H₄³⁺ as a puckered square: a lower bound from the local energy of a combination of Slater functions

An electron moves around these fixed nuclei, with positions (x, y, z) in bohr:
  1: charge 1 at (1.56, 0, 0.51)
  2: charge 1 at (0, 1.56, −0.51)
  3: charge 1 at (0, −1.56, −0.51)
  4: charge 1 at (−1.56, 0, 0.51)
E is the ground-state energy. In atomic units, without the constant repulsion between the nuclei, H = −∇²/2 + V, where V is the sum over the nuclei of −(charge)/(distance from the nucleus). Write Δ for ∇².
A variational calculation with many Gaussians gives E ≈ −1.9098 (computed). The task is to prove a lower bound without a basis set.

Terms that are alike share a coefficient, and are written as sums:
  Σ is over all the nuclei
  Σ_K is over the pairs (1, 2), (1, 3), (2, 4) and (3, 4), 2.4 apart
  Σ_L is over the pairs (1, 4) and (2, 3), 3.1 apart
  Σ_T is over the triples (1, 2, 3), (2, 1, 4), (3, 1, 4) and (4, 2, 3)
Inside a sum, a, b and d are the electron's distances from the first, second and third nucleus. So |∇a| = 1 and Δa = 2/a, and c = ∇a·∇b is the cosine of the angle between the directions to the two nuclei. Also r² = x² + y² + z².

For a positive function P, which may have cusps but no kink across a surface, the local energy of φ = P is
  W = Hφ/φ = V − ΔP/(2P).
For any state ψ, integration by parts gives ⟨ψ|H − W|ψ⟩ = ∫|∇ψ − ψ∇φ/φ|²/2 ≥ 0, so E ≥ inf W (Barta's inequality). If P is a linear combination of fixed functions, W ≥ a given bound is one linear constraint on the coefficients for each point, so the best bound comes from linear programs, and needs no integrals. Only a few constraints are active. Adding a multiple of f to P changes W at the rate ((V − W)f − Δf/2)/P. The sum of these rates, weighted by the active constraints' Lagrange multipliers, is the rate at which the best bound starts to change, so it gives the coefficient's sign. The exception is an f that outgrows P far away, as a negative coefficient would then make P negative. Limits are for ε → 0⁺. Where W diverges, the constraint is that its leading coefficient is not negative, and the rates are those of that coefficient. The rates use the printed coefficients. Multipliers and optimized values are only computed. The multipliers add up to 1, apart from those where W diverges, and negligible ones are left out. “Proved” means that P > 0 and W ≥ the bound were verified for all configurations by interval arithmetic on boxes, with 1/r as a coordinate far away, and with each pole bounded through its coefficient. Proved bounds are rounded down, and the gaps and their percentages come from the bounds and E as printed.

Far away, W tends to −k²/2 if P falls off as exp(−kr), so the bound can only approach E if k ≤ √(−2E) ≈ 1.95. Start with equal orbitals on all the nuclei, P = Σ(exp(−1.6a)). At a nucleus, W has a pole with coefficient 1.6/P minus the charge. For one nucleus of each kind:
  nucleus 1: P ≈ 1.048, coefficient 0.527
No pole is negative, and E ≥ −2.75 is proved, which leaves a gap of 0.84 to the computed E. W is lowest at (0, 0, 0), 1.6 from nuclei 1, 2, 3 and 4, which is constraint (1).

Each new term comes from a scan of simple ones, with exponents and constants sized from the variational calculation. Every candidate in turn is added, with all the coefficients roughly optimized, and is set aside if that fails or makes them very large. One of the rest is picked by how close its bound comes to the computed E, with a penalty for a long formula. The other candidates shown are sampled afterwards, favouring those that gain, but leaving out any that beat it or nearly tie. Pairs of the candidates shown are tried too, though some may be skipped. A pair is kept only if it looks clearly better than those tried that include the term picked and have no tiny coefficient. The search also tries dropping a term that it added earlier. These tries are reported only when they are adopted.

Round 1. About 50 candidates are tried for a term βf, including these:
  f = Σ_L(b² exp(−1.6a) + a² exp(−1.6b)), Δf = Σ_L((6 − 3.2b²/a + 2.56b² − 6.4bc) exp(−1.6a) + (6 − 3.2a²/b + 2.56a² − 6.4ac) exp(−1.6b)). It outgrows P far away, so β ≥ 0.
  f = Σ_K(b² exp(−1.6a) + a² exp(−1.6b)), Δf = Σ_K((6 − 3.2b²/a + 2.56b² − 6.4bc) exp(−1.6a) + (6 − 3.2a²/b + 2.56a² − 6.4ac) exp(−1.6b)). It outgrows P far away, so β ≥ 0.
  f = Σ_L(exp(−0.8a − 0.8b)), Δf = Σ_L((−1.6/a − 1.6/b + 1.28(1 + c)) exp(−0.8a − 0.8b)).
  f = Σ(a exp(−3a)), Δf = Σ((2/a − 12 + 9a) exp(−3a)).
  f = Σ(exp(−3a)), Δf = Σ((9 − 6/a) exp(−3a)).
With all the coefficients optimized again:
  f | rate at (1) | best β | bound
  Σ_L(b² exp(−1.6a) + a² exp(−1.6b)) | −7.2 | no gain (meaning under about 1% of what is left to gain)
  Σ_K(b² exp(−1.6a) + a² exp(−1.6b)) | −7.0 | no gain
  Σ_L(exp(−0.8a − 0.8b)) | 0.58 | 9.0 | −2.11
  Σ(a exp(−3a)) | −0.15 | −1.1 | −2.53
  Σ(exp(−3a)) | −0.24 | −0.28 | −2.67
Keep Σ_L(exp(−0.8a − 0.8b)), so that P = Σ(exp(−1.6a)) + β Σ_L(exp(−0.8a − 0.8b)).
With β = 9, E ≥ −2.12 is proved, which leaves a gap of 0.21.
At the optimum, the active constraint is:
  (1) (0.6, 1.4, 0.1), 0.87 from nucleus 2: multiplier 1

Round 2. About 50 candidates are tried for a term γf, including these:
  f = z² exp(−3√(5 + r²)), Δf = (2 + 9r²z²/(5 + r²) + 3r²z²/((5 + r²)√(5 + r²)) − 21z²/√(5 + r²)) exp(−3√(5 + r²)).
  f = Σ_T((a + b + d) exp(−0.54a − 0.54b − 0.54d)).
  f = Σ_K(exp(−0.8a − 0.8b)), Δf = Σ_K((−1.6/a − 1.6/b + 1.28(1 + c)) exp(−0.8a − 0.8b)).
  f = Σ_L(exp(−0.8a − 1.6b) + exp(−1.6a − 0.8b)), Δf = Σ_L((−1.6/a − 3.2/b + 3.2 + 2.56c) exp(−0.8a − 1.6b) + (−3.2/a − 1.6/b + 3.2 + 2.56c) exp(−1.6a − 0.8b)).
With all the coefficients optimized again:
  f | rate at (1) | best γ | bound
  z² exp(−3√(5 + r²)) | −0.00029 | −180 | −2.058
  Σ_T((a + b + d) exp(−0.54a − 0.54b − 0.54d)) | 0.16 | 0.20 | −2.094
  Σ_K(exp(−0.8a − 0.8b)) | 0.087 | 2.9 | −1.968
  Σ_L(exp(−0.8a − 1.6b) + exp(−1.6a − 0.8b)) | −0.0098 | −1.8 | −2.099
Keep Σ_K(exp(−0.8a − 0.8b)), so that P = Σ(exp(−1.6a)) + β Σ_L(exp(−0.8a − 0.8b)) + γ Σ_K(exp(−0.8a − 0.8b)).
With γ = 3 and β = 5.2, E ≥ −1.969 is proved, which leaves a gap of 0.059.
At the optimum, the active constraints are:
  (1) (1.7, 0, −0.1), 0.63 from nucleus 1: multiplier 0.62
  (2) (0, 0, 0), 1.6 from nuclei 1, 2, 3 and 4: multiplier 0.38

Round 3. So far k = 1.6. Try other values in P = Σ(exp(−ka)) + β Σ_L(exp(−0.5ka − 0.5kb)) + γ Σ_K(exp(−0.5ka − 0.5kb)), optimizing the coefficients for each:
  k = 1.4: −2.071
  k = 1.5: −2.000
  k = 1.6: −1.968
  k = 1.7: −1.985
  k = 1.8: −2.058
  k = 1.9: −2.169
So k stays at 1.6.

Round 4. About 45 candidates are tried for a term δf, including these:
  f = exp(−3√(5 + r²)), Δf = (9r²/(5 + r²) + 3r²/((5 + r²)√(5 + r²)) − 9/√(5 + r²)) exp(−3√(5 + r²)).
  f = Σ_L(ab exp(−0.8a − 0.8b)), Δf = Σ_L((2a/b + 2b/a − 1.6a(2 + c) − 1.6b(2 + c) + 2c + 1.28ab(1 + c)) exp(−0.8a − 0.8b)). It outgrows P far away, so δ ≥ 0.
  f = Σ_L((a − b) exp(−1.6a) + (b − a) exp(−1.6b)), Δf = Σ_L((2/a − 2/b − 6.4 + 3.2b/a + 2.56a − 2.56b + 3.2c) exp(−1.6a) + (−2/a + 2/b − 6.4 + 3.2a/b − 2.56a + 2.56b + 3.2c) exp(−1.6b)).
  f = Σ_K((a − b) exp(−1.6a) + (b − a) exp(−1.6b)), Δf = Σ_K((2/a − 2/b − 6.4 + 3.2b/a + 2.56a − 2.56b + 3.2c) exp(−1.6a) + (−2/a + 2/b − 6.4 + 3.2a/b − 2.56a + 2.56b + 3.2c) exp(−1.6b)).
With all the coefficients optimized again:
  f | rates at (1), (2) | weighted sum | best δ | bound
  exp(−3√(5 + r²)) | −0.00016, 0.00099 | 0.00028 | 64 | −1.952
  Σ_L(ab exp(−0.8a − 0.8b)) | −0.097, 0.026 | −0.050 | no gain
  Σ_L((a − b) exp(−1.6a) + (b − a) exp(−1.6b)) | −0.40, 0.44 | −0.081 | −0.13 | −1.962
  Σ_K((a − b) exp(−1.6a) + (b − a) exp(−1.6b)) | −0.15, 0.53 | 0.11 | 0.024 | −1.965
Keep exp(−3√(5 + r²)), so that P = Σ(exp(−1.6a)) + β Σ_L(exp(−0.8a − 0.8b)) + γ Σ_K(exp(−0.8a − 0.8b)) + δ exp(−3√(5 + r²)).
With δ = 70, γ = 3.25 and β = 3.8, E ≥ −1.953 is proved, which leaves a gap of 0.043.
At the optimum, the active constraints are:
  (1) (1.1, 0, −0.5), 1.1 from nucleus 1: multiplier 0.64
  (2) (0, 1.5, −1.1), 0.59 from nucleus 2: multiplier 0.36

Round 5. About 45 candidates are tried for a term ηf, including these:
  f = Σ(a exp(−3a)).
  f = Σ_K(exp(−2a − 2b)), Δf = Σ_K((−4/a − 4/b + 8 + 8c) exp(−2a − 2b)).
  f = Σ_K(ab exp(−1.5a − 1.5b)), Δf = Σ_K((2a/b + 2b/a − 6a − 6b + 2c + 4.5ab − 3ac − 3bc + 4.5abc) exp(−1.5a − 1.5b)).
  f = Σ_L(exp(−0.8a − 1.6b) + exp(−1.6a − 0.8b)).
With all the coefficients optimized again:
  f | rates at (1), (2) | weighted sum | best η | bound
  Σ(a exp(−3a)) | −0.026, 0.16 | 0.041 | 0.10 | −1.949
  Σ_K(exp(−2a − 2b)) | −0.0023, −0.0066 | −0.0038 | −2.7 | −1.945
  Σ_K(ab exp(−1.5a − 1.5b)) | 0.018, 0.00014 | 0.012 | 0.94 | −1.944
  Σ_L(exp(−0.8a − 1.6b) + exp(−1.6a − 0.8b)) | −0.0075, 0.0046 | −0.0031 | −0.39 | −1.951
Keep Σ_K(ab exp(−1.5a − 1.5b)), so that P = Σ(exp(−1.6a)) + β Σ_L(exp(−0.8a − 0.8b)) + γ Σ_K(exp(−0.8a − 0.8b)) + δ exp(−3√(5 + r²)) + η Σ_K(ab exp(−1.5a − 1.5b)).
With η = 0.9, δ = 70, γ = 3 and β = 3.5, E ≥ −1.945 is proved, which leaves a gap of 0.035.

So far, P = Σ(exp(−1.6a)) + 3.5 Σ_L(exp(−0.8a − 0.8b)) + 3 Σ_K(exp(−0.8a − 0.8b)) + 70 exp(−3√(5 + r²)) + 0.9 Σ_K(ab exp(−1.5a − 1.5b))
gives E ≥ −1.945. The gap is 1.8% of the binding energy, −E.

The search went further. Those steps are left out, as each gained little or was not proved, but they did lead to a better bound. The best one proved is E ≥ −1.942, which leaves a gap of 0.032, and comes from
  P = Σ(exp(−1.6a)) + 8 Σ_L(exp(−0.8a − 0.8b)) + 4.7 Σ_K(exp(−0.8a − 0.8b)) + 80 exp(−3√(5 + r²)) + 3.3 Σ_K(ab exp(−1.5a − 1.5b)) + 3 Σ_K(exp(−1.6b)/(3 + a) + exp(−1.6a)/(3 + b)).